Bound states of a network with six attractive vertices and two leads

The wires are AC, BD of length 1; AB, CG, DH, EG, FI, GJ, HL, IK of length 2; CE, EF, FH, JL of length 3. Half-infinite leads start at C and J. A continuous ψ has the energy ∫ψ′² + Σαψ(vertex)², with α = −1 at A, D, H, I, K and L; α = 0 at C, E, F, G and J; α = 2 at B. Count the levels λ = −κ² below the continuum, and bound them.

Bounds on λ and κ are rounded outwards (lower ones down, upper ones up), and for the supersolution κ coth κℓ is rounded down and κ/sinh κℓ up. Percentages and factors come from the printed bounds, and are rounded up.

For given vertex values, named after the vertices, the least energy is approached with ψ linear on the wires and nearly constant on the leads:

A²/2 + 7B²/2 + 11C²/6 + D²/2 + 7E²/6 + 7F²/6 + 3G²/2 + H²/3 + 5J²/6 − K²/2 − L²/6 − AB − 2AC − 2BD − 2CE/3 − CG − DH − 2EF/3 − EG − 2FH/3 − FI − GJ − HL − IK − 2JL/3
= −(1/2)(K + I)² + (1/2)(I − F)² + (1/2)(A − B − 2C)² + 3(B − C/3 − D/3)² + (1/6)(D − 2C − 3H)² + (2/3)(F − E/2 − H/2)² + (5/6)(J − 3G/5 − 2L/5)² − (3/10)(L + 2G/3 + 5H/3)² − (7/6)(C + 2E/7 + 3G/7 + 6H/7)² + (23/21)(E − 15G/46 + 5H/46)² + (395/276)(G + 221H/395)² − (41/395)H².

With four negative squares, there are exactly four negative levels.

Cutting every wire at its midpoint lowers all levels, and forcing ψ = 0 at a vertex's neighbours raises the lowest. Either way, each attractive vertex is left at the centre of a star, whose κ solves one equation.

vertex | cut star | pinned star
A, D | κ[tanh(κ/2) + tanh(κ)] = 1, κ ≤ 0.888 | unbound: Σ1/ℓ = 3/2 ≥ 1
H | κ[2 tanh(κ) + tanh(3κ/2)] = 1, κ ≤ 0.576 | unbound: Σ1/ℓ = 4/3 ≥ 1
I | κ[2 tanh(κ)] = 1, κ ≤ 0.772 | unbound: Σ1/ℓ = 1 ≥ 1
K | κ[tanh(κ)] = 1, κ ≤ 1.2 | κ[coth(2κ)] = 1, κ ≥ 0.957
L | κ[tanh(κ) + tanh(3κ/2)] = 1, κ ≤ 0.714 | κ[coth(2κ) + coth(3κ)] = 1, κ ≥ 0.323

So −1.44 ≤ λ₁ ≤ −0.915.

For given vertex values, the least energy plus κ²∫ψ² is a quadratic form. Its matrix Q has the diagonal α + κ×(leads) + Σκ coth κℓ and the off-diagonals −κ/sinh κℓ. At κ = 1.04, (κ coth κℓ, κ/sinh κℓ) is (1.336, 0.841) for ℓ = 1; (1.072, 0.264) for ℓ = 2; (1.044, 0.093) for ℓ = 3. Rounded down and applied to (1, 1, 1, 1, 1, 1, 1, 1, 5, 1, 20, 1), Q gives

A: 1.408×1 − 0.264×1 − 0.841×1 = 0.303
B: 4.408×1 − 0.264×1 − 0.841×1 = 3.303
C: 4.492×1 − 0.841×1 − 0.093×1 − 0.264×1 = 3.294
D: 1.408×1 − 0.841×1 − 0.264×1 = 0.303
E: 3.160×1 − 0.093×(1 + 1) − 0.264×1 = 2.71
F: 3.160×1 − 0.093×(1 + 1) − 0.264×5 = 1.654
G: 3.216×1 − 0.264×(1 + 1 + 1) = 2.424
H: 2.188×1 − 0.264×(1 + 1) − 0.093×1 = 1.567
I: 1.144×5 − 0.264×(1 + 20) = 0.176
J: 3.156×1 − 0.264×1 − 0.093×1 = 2.799
K: 0.072×20 − 0.264×5 = 0.12
L: 1.116×1 − 0.264×1 − 0.093×1 = 0.759

Such a positive vector with no negative row (a supersolution) makes Q positive semidefinite, so λ₁ ≥ −1.0816. In general Q has one negative pivot for each level below −κ². Take the pivots from A to L.

At κ = 1.031 they are 1.40, 4.35, 3.95, 1.23, 3.13, 3.13, 3.15, 2.10, 1.11, 3.11, 0.00071, 1.06, and at 1.03 the negative one is K's −0.00043, so −1.0630 ≤ λ₁ ≤ −1.0609.
At κ = 0.558 they are 0.794, 3.58, 1.75, 0.532, 1.86, 1.86, 1.86, 0.642, 0.291, 1.76, −0.885, 0.00039, and at 0.557 the negative ones are K's −0.89 and L's −0.0030, so −0.3114 ≤ λ₂ ≤ −0.3102.
At κ = 0.307 they are 0.593, 3.22, 0.497, 0.177, 1.13, 1.33, 0.155, −7.02, −0.026, 1.12, 7.83, 0.0030, and at 0.306 the negative ones are H's −9.7, I's −0.028 and L's −0.0062, so −0.09425 ≤ λ₃ ≤ −0.09363.
At κ = 0.0558 they are 0.503, 3.01, −0.417, 0.431, 1.28, 1.09, 1.64, −0.530, −0.205, 0.798, 0.701, 5.5×10⁻⁵, and at 0.0557 the negative ones are C's −0.42, H's −0.53, I's −0.21 and L's −8.5×10⁻⁵, so −0.003114 ≤ λ₄ ≤ −0.003102.

Against those upper bounds, κ² of the deepest cut stars overstates the binding energies by at most 36%, a factor of 2.6, a factor of 8.5 and a factor of 193, and the supersolution, with κ set just above the numerical ground state's, overstates the first by at most 2.0%.